Moment hierarchy for the mixed-spin (5/2, 1/2) Heisenberg model on the triakis triangular lattice with centred triangles, J = (1, 0.8, 0.3, −0.4)

Spins 5/2 (A sites) and 1/2 (B and C sites) sit on the infinite triakis triangular lattice with centred triangles. Its 2D cell has nine sites (A, B1, B2, C1 to C6), and A(1,0) is A shifted by (1,0) cells. Each cell's 27 bonds form four symmetry classes:
class 1, J₁ = 1: A–A(1,0), A–A(0,1), A–A(1,−1) (making a connected net)
class 2, J₂ = 0.8: A–B1, A–B1(−1,0), A–B1(0,−1), A–B2, A–B2(0,−1), A–B2(1,−1) (making a connected net)
class 3, J₃ = 0.3: A–C1, A–C1(1,−1), A–C2, A–C2(0,−1), A–C3, A–C3(0,−1), A–C4(−1,0), A–C4(0,−1), A–C5, A–C5(−1,0), A–C6, A–C6(1,0) (spokes, making a connected net)
class 4, J₄ = −0.4: B1–C2, B1–C4, B1–C5, B2–C1, B2–C3, B2–C6(0,1) (spokes, making three-arm stars)
H = Σ J Sᵢ·Sⱼ counts each bond once, with ħ = 1. Bound the ground-state energy per site, e.

Bounds and proved ranges are rounded outwards (lower ends down, upper ends up). Gaps and percentages come from the printed numbers.

Let c₁, c₂, c₃, c₄ be the means of ⟨S·S⟩ over each class. Then e = (1/3)c₁ + (8/15)c₂ + 0.4 c₃ − (4/15)c₄. Squares give a first bound. Their four-spin terms cancel by S×S = iS, and an unbonded pair is given its extreme S·S.
Let S be B1's spin, and L₂ the sum over A, A(1,0), A(0,1) and L₄ the sum over C2, C4, C5. For U = −1.8 S − 0.5 L₂ + iS×L₂ and V = 0.9 + S·L₂,
  0 ≤ U†·U + V² = 3.24 + 5.2 S·L₂ + L₂².
On average S·L₂ = 3c₂ and L₂² = 26.25 + 6c₁, so 6c₁ + 15.6 c₂ ≥ −29.49.
At the same site, for U = 0.5 S + 1.5 L₂ + 0.5 L₄ + iS×(L₂ + 0.3 L₄) and V = 0.7 + S·(L₂ + 0.3 L₄),
  0 ≤ U†·U + V² = 0.6775 + 3.9 S·L₂ + 0.83 S·L₄ + 3L₂² + 1.95 L₂·L₄ + 0.3175 L₄².
On average S·L₂ = 3c₂, S·L₄ = 3c₄, L₂² = 26.25 + 6c₁, L₂·L₄ ≤ 3.75 + 6c₃ and L₄² ≤ 3.75, so 18c₁ + 11.7 c₂ + 11.7 c₃ + 2.49 c₄ ≥ −87.930625.
Let S be C1's spin, and L₃ the sum over A, A(−1,1) and L₄ the spin of B2. For U = 3.3 S + 0.4 L₃ − 0.5 L₄ + iS×(−0.9 L₃ + L₄) and V = −1.7 + S·(−0.9 L₃ + L₄),
  0 ≤ U†·U + V² = 11.0575 + 10.11 S·L₃ − 15.3 S·L₄ + 0.7675 L₃² − 1.75 L₃·L₄ + L₄².
On average S·L₃ = 2c₃, S·L₄ = c₄, L₃² = 17.5 + 2c₁, L₃·L₄ = 2c₂ and L₄² = 0.75, so 1.535 c₁ − 3.5 c₂ + 20.22 c₃ − 15.3 c₄ ≥ −25.23875.
Multiplying by 0.03333, 0.006018 and 0.0163 and adding gives e ≥ −1.92346 + R, with the remainder R = 0.000009 c₁ + 0.00003 c₂ + 0.000004 c₃ − 0.03227 c₄ (rounded away from zero). Since c₁ ≥ −35/4, c₂ ≥ −7/4, c₃ ≥ −7/4 and c₄ ≤ 1/4, R ≥ −0.00821. So e ≥ −1.9317.

Any state bounds e from above. These repeat a unit along the given cell vectors, perhaps with commuting or disjoint gates on top, so that interval arithmetic can evaluate them on the infinite lattice.
optimized unit | repeated by | e ≤
27 unentangled spins | (1,1) (1,−2) | −1.3565
27 spins with 81 commuting gates exp(−iθSᶻSᶻ), one a bond, in local axes | (1,1) (1,−2) | −1.4360
one 6-site, three 4-site and nine 1-site clusters | (1,1) (1,−2) | −1.3867
one 6-site, three 4-site and nine 1-site clusters joined by three 4-site, one 3-site and one 2-site gate | (1,1) (1,−2) | −1.4031

The matrix ⟨P†Q⟩ over any list of operators is positive semidefinite in every state. A ground state averaged over symmetries keeps its energy, so entries can be equated under translations and 12 point operations, and many vanish or coincide by spin symmetries and time reversal. Optimizing over the remaining entries, or moments, is a semidefinite program, whose dual certificate is verified in interval arithmetic. Lists are centred on A, B1 and C1, with 1 included, and reach is the sum of an operator's sites' distances from the centre, in bonds. For example, with A, A(1,0), B1 as sites 0 to 2, the matrix's real part, summed over components, includes
P \ Q | S₀ | S₁ | S₂ | iS₀×S₁ | iS₀×S₂
S₀ | 35/4 | c₁ | c₂ | −c₁ | −c₂
S₁ | c₁ | 35/4 | c₂ | c₁ | 0
S₂ | c₂ | c₂ | 3/4 | 0 | c₂
iS₀×S₁ | −c₁ | c₁ | 0 | 1225/16 − c₁ − ⟨(S₀·S₁)²⟩ | (35/4)c₂ − Re⟨(S₀·S₁)(S₀·S₂)⟩
iS₀×S₂ | −c₂ | 0 | c₂ | (35/4)c₂ − Re⟨(S₀·S₁)(S₀·S₂)⟩ | 35/8 − (1/2)c₂

rung | operators added (how many at each centre) | moments | e ≥ | relative gap to −1.4360 | uncertified c₁, c₂, c₃, c₄ | seconds
1 | Sᵢ to reach 1 (25+7+4) | 30 | −2.2036 | 53% | −3.73, −0.57, −1.32, 0.49 | <0.1
2 | Sᵢ to reach 2 (103+55+42) | 151 | −2.2036 | 53% | −3.73, −0.57, −1.32, 0.49 | 0.1
3 | Sᵢ·Sⱼ on bonds to reach 2 (66+15+6) | 316 | −1.9302 | 34% | −4.20, −0.27, −0.88, 0.13 | 0.3
4 | Sᵢ×Sⱼ on bonds to reach 3 (174+72+51) | 1359 | −1.6043 | 12% | −3.24, −0.34, −0.76, 0.14 | 4
5 | rank-2 SᵢSⱼ on bonds to reach 2 (66+15+6) | 1359 | −1.6043 | 12% | −3.24, −0.34, −0.76, 0.14 | 5
6 | Sᵢ to reach 3 (235+160+138) | 1570 | −1.5975 | 11% | −3.21, −0.35, −0.76, 0.13 | 11
Rank 2 is the symmetric traceless part of the tensor product. The levels of a triangular bipyramid require 3c₁ + 3c₂ + 2c₃ + c₄ ≥ −14.75, but rungs 1, 2 and 3 have −15.05, −15.05 and −15.04. Rung 4 has −12.12.

Starting from rung 5's −1.6043, each group of operators is either dropped or extended by one shell, and the extensions' gains were used to choose rung 6:
operators | e ≥ if dropped | next reach (how many) | moments | e ≥ if extended
Sᵢ | −1.9286 | 3 (235+160+138) | 1570 | −1.5975
Sᵢ·Sⱼ on bonds | −1.7709 | 3 (174+72+51) | 1756 | −1.6043
Sᵢ×Sⱼ on bonds | −1.9286 | 4 (294+153+115) | 2366 | −1.6014
rank-2 SᵢSⱼ on bonds | −1.6043 | 3 (174+72+51) | 1756 | −1.6043
Of the extensions that were run, that of Sᵢ gains most, 0.0068 or 4.0% of that rung's gap.

Rung 6 raises the −1.9317 worked out above to −1.5975, with a separate certificate that isn't printed. So −1.5975 ≤ e ≤ −1.4360, which is 0.0795 to 0.2410 below the unentangled state's −1.3565. Minimizing and maximizing a mean under rung 5 and e ≤ −1.4360 bounds it too.
symmetry-averaged mean | rung 6, uncertified | best trial state | proved range
c₁ | −3.214 | −3.107 | −3.581 to −1.999
c₂ | −0.346 | −0.209 | −0.685 to 0.087
c₃ | −0.764 | −0.643 | not run
c₄ | 0.135 | 0.119 | ≥ −0.242
S·S on A–C4 (2 steps) | 1.213 | not run | ≥ −0.374 (valid, but the solve stopped short)
S·S on A–C1(1,0) (2 steps) | 1.260 | not run | ≥ −0.661
S·S on A–C4(1,0) (3 steps) | −0.605 | not run | −1.200 to 0.849
S·S on A–C1(2,0) (3 steps) | −0.610 | not run | not run

At other values of J₄, rung 5 and a state with commuting gates, its repeating unit and angles chosen afresh for each row, give these bounds, beside the rung's uncertified means:
J₄ | e ≥ | e ≤ | relative gap | c₁ | c₂ | c₃ | c₄ | S·S on A–C4
−1 | −1.6705 | −1.4959 | 12% | −3.21 | −0.35 | −0.72 | 0.19 | 0.92
−0.8 | −1.6463 | −1.4736 | 12% | −3.22 | −0.35 | −0.74 | 0.18 | 1.01
−0.6 | −1.6240 | −1.4535 | 12% | −3.23 | −0.34 | −0.75 | 0.16 | 1.10
−0.2 | −1.5880 | −1.4222 | 12% | −3.26 | −0.34 | −0.77 | 0.11 | 1.31
0 | −1.5762 | −1.4155 | 11% | −3.27 | −0.34 | −0.76 | 0.07 | 1.40
0.4 | −1.5745 | −1.4228 | 11% | −3.34 | −0.29 | −0.70 | −0.09 | 1.49